9 repelling beads joined by 12 springs

Classical beads a to i move in three dimensions. Each of the springs ab, ac, ah, ai, bc, cd, de, df, ef, eg, ei, gh has the energy r²/2, and each of the 36 pairs of beads adds 1/r, r being their distance. Springs can cross. Enclose the lowest energy E₀.

Bounds are rounded outwards (lower ones down, upper ones up), the best c down, and energies in other dimensions up. Gaps come from the printed bounds.

For any w > 0, 1/r ≥ m(w) − wr²/2 with m = (3/2)w^(1/3), and equality at w = 1/r³. Giving each pair a weight w leaves Σ m(w) plus a quadratic form in the positions, with the matrix Ω = L − L(w), where L is the springs' graph Laplacian and L(w) that of the weights. So Ω ⪰ 0 proves E₀ ≥ Σ m(w).

Equal weights. The degrees are 4, 2, 3, 3, 4, 2, 2, 2, 2, and det(λ − L) = λ(λ − 1)(λ − 3)(λ² − 7λ + 9)(λ⁴ − 13λ³ + 58λ² − 101λ + 53). Its lowest nonzero root, 0.9104, must cover the eigenvalue 9w of L(w), so w = 0.1011 (rounded down) and E₀ ≥ 25.15.

Paths. There are 12, 17, 7 pairs at graph distances D = 1, 2, 3. Try w = c/D³. By Cauchy–Schwarz a pair's r² is at most D times the sum of r² along a shortest path, so it loads each spring there by c/D², shared equally among such paths. The loads, divided by c, are
cd: 1 + 4/4 + 3/9 = 2.3333
ah eg: 1 + 4/4 + 2/9 = 2.2222
ai ei: 1 + 4/4 + 1/9 = 2.1111
ac de: 1 + 3/4 + (3/2)/9 = 1.9167
gh: 1 + 2/4 + 3/9 = 1.8333
ab ef: 1 + 2/4 + (3/2)/9 = 1.6667
bc df: 1 + 1/4 + (3/2)/9 = 1.4167
Loads up to 1 keep Ω ⪰ 0, so c ≈ 0.4286. The unrounded c gives m ≈ 1.1309, 0.5655, 0.3770 and E₀ ≥ 25.82. Testing Ω directly allows c = 0.5783, for 28.53.

Free weights. E is convex in the Gram matrix of the beads, so its minimum in 8 dimensions is easy to find, and its unrounded distances give the best w, here rounded down.
pairs | D | r | w | m
ab ef | 1 | 1.200 | 0.578 | 1.24949
ac de | 1 | 1.238 | 0.526 | 1.21084
ah eg | 1 | 1.408 | 0.358 | 1.06509
ai ei | 1 | 1.332 | 0.423 | 1.12600
bc df | 1 | 1.117 | 0.717 | 1.34255
cd | 1 | 1.446 | 0.33 | 1.03656
gh | 1 | 1.241 | 0.523 | 1.20853
ad ce | 2 | 2.129 | 0.103 | 0.70313
ae | 2 | 2.075 | 0.111 | 0.72088
ag eh | 2 | 2.135 | 0.102 | 0.70085
bd cf | 2 | 2.543 | 0.0608 | 0.58983
bh fg | 2 | 2.470 | 0.0663 | 0.60710
bi fi | 2 | 2.334 | 0.0786 | 0.64254
ch dg | 2 | 2.408 | 0.0716 | 0.62287
ci di | 2 | 1.893 | 0.147 | 0.79164
gi hi | 2 | 1.812 | 0.167 | 0.82603
af be | 3 | 2.988 | 0.0374 | 0.50163
bf | 3 | 3.609 | 0.0212 | 0.41515
bg fh | 3 | 3.252 | 0.029 | 0.46085
cg dh | 3 | 2.755 | 0.0477 | 0.54400
Ω has the diagonal 1.762, 0.412, 0.997, 0.997, 1.762, 0.412, 0.635, 0.635, 0.369, and exact elimination finds only the positive pivots 1.76, 0.311, 0.363, 0.184, 1.43, 0.005, 0.02, 0.003. So E₀ ≥ 29.350. Weights of 14 digits (<0.01 s) give 29.373292, and with the best of 150 descents in 3D,
29.373292 ≤ E₀ ≤ 29.373293.

Relative to the upper bound, the gap is 14% with equal weights, 12% with paths, 2.9% with the best c and under 0.0001% with free weights. The relaxed optimum spans 3 dimensions (numerically), with Σx² = 10.5, 7.19, 1.29 along its principal axes. The best energies found in 1D (39.2504) and in 2D (29.6440) obey the same bound.